How low can the lattice energy of rigid-ion AgScO₂ be, over all crystal structures?

Ions are modelled as classical hard spheres with central point charges: Ag⁺ of radius 1.15 Å, Sc³⁺ of radius 0.75 Å and O²⁻ of radius 1.4 Å. Two ions that don't overlap have the energy Z_i Z_j/r, with r in Å, so the unit is e²/(4πε₀ Å), about 14.4 eV. The radii only define a model, which needn't reproduce a real compound. Bound E₀, the infimum of the Ewald energy per formula unit over all periodic arrangements with the composition AgScO₂, at any density and with any cell.

Bounds are rounded outwards (lower ones down, upper ones up), and the separate crystals' energies up. Gaps come from the printed bounds, as does the final percentage saved, which is rounded up.

Onsager spreads each charge over its ion's surface. By Newton's theorem no pair energy changes, and the total with the self-energies Z²/(2R) is a nonnegative field energy. So E₀ ≥ −(1/1.15 + 9/0.75 + 8/1.4)/2 ≈ −(0.8696 + 12 + 5.7143)/2 ≥ −9.30. Shells of like sign may overlap, since that only lowers their repulsion. So the cations' shells can grow by δ if the anions' shrink by δ. The best δ solves 1/(1.15 + δ)² + 9/(0.75 + δ)² = 8/(1.4 − δ)², and δ = 0.37 gives E₀ ≥ −(1/1.52 + 9/1.12 + 8/1.03)/2 ≈ −(0.6579 + 8.0357 + 7.767)/2 ≥ −8.24.

The contact distances are Ag–Ag 2.3, Ag–Sc 1.9, Ag–O 2.55, Sc–Sc 1.5, Sc–O 2.15, O–O 2.8, and the radius ratios are 0.82 and 0.54. Each structure type (or its antitype) below has its free parameters tuned within a range and is shrunk until ions touch. Only the nearest shells are listed.
type | O around Ag | O around Sc | touching, to 0.5% | volume (Å³) | E, at most
α-NaFeO₂ (c/a = 5.06) | 6 at 2.56, 2 at 3.80 | 6 at 2.15, 6 at 3.92 | Ag–O, Sc–O, O–O | 51.3 | −6.888
chalcopyrite (c/a = 2.05) | 4 at 2.55, 4 at 4.12 | 4 at 2.15, 4 at 4.34 | Ag–O, Sc–O | 78.1 | −6.437
γ-LiFeO₂ (c/a = 1.85) | 6 at 2.55, 8 at 4.19 | 2 at 2.15, 4 at 2.55 | Ag–O, Sc–O | 60.9 | −6.313
The first is R-3m (hexagonal axes) with a = 3.273 and c/a = 5.064, Ag at (0, 0, 0), Sc at (0, 0, 1/2), O at (0, 0, 0.229). Separate crystals, (1/2) Ag₂O (fluorite type, −1.975 each) + (1/2) Sc₂O₃ (corundum type, −11.621 each), give −6.798.
The α-NaFeO₂ type lies 1.352 above the better smearing bound. No shells overlap in it, so all of that is field energy.

More generally, replace each pair energy by a smooth h_ij(r) that is no larger beyond contact. If the matrix of Fourier transforms ĥ_ij(k) is positive semidefinite, the sum of h over all pairs and self-pairs is a sum of squares over k, so E₀ ≥ −[h_AgAg(0) + h_ScSc(0) + 2h_OO(0)]/2. A semidefinite program takes h_ij as a Gaussian-smoothed pair energy plus a polynomial in r² times a Gaussian, and interval arithmetic verifies it. Its dual is the relaxed optimum, a set of neighbour shells (uncertified, and counted only above 0.02 neighbours) that no crystal need have. Gaps are relative to the best lattice energy found.
method | O touching Ag | O touching Sc | h_AgAg(0), h_ScSc(0), h_OO(0) | lower bound | gap | seconds (per Gaussian width)
ionic radii | – | – | 0.870, 12.000, 2.857 | −9.30 | 35% | –
shifted radii | – | – | 0.6579, 8.0357, 3.8835 | −8.24 | 20% | –
degree 3 | 3.96 | 9.99 | 0.6089, 6.9032, 3.6902 | −7.447 | 8.1% | 1.7
degree 7 | 2.63 | 9.41 | 0.554, 6.479, 3.799 | −7.316 | 6.2% | 2.6
degree 15 | 2.63 | 9.25 | 0.548, 6.377, 3.832 | −7.295 | 5.9% | 4.2
degree 23 | 2.63 | 9.25 | 0.548, 6.381, 3.830 | −7.295 | 5.9% | 9.5
So −7.295 ≤ E₀ ≤ −6.888.

nearest shells | relaxed optimum | α-NaFeO₂ type
Ag around Ag | 1.08 at 7.42 | 6 at 3.27, 6 at 5.67
Sc around Ag | 3.11 at 3.44, 2.26 at 4.87 | 6 at 3.35, 6 at 4.68
O around Ag | 2.63 at 2.55, 2.05 at 4.19 | 6 at 2.56, 2 at 3.80
Sc around Sc | 11 at 3.01, 9.19 at 4.41 | 6 at 3.27, 6 at 5.67
O around Sc | 9.25 at 2.15, 8.3 at 3.71 | 6 at 2.15, 6 at 3.92
O around O | 10.9 at 2.80, 15.6 at 4.24 | 3 at 2.80, 6 at 3.27
Without the hard cores between like charges, the bound falls to −7.345, and the optimum has O–O pairs at 2.69.

So forming AgScO₂ from the separate crystals above can save at most 7.4% of their lattice energy.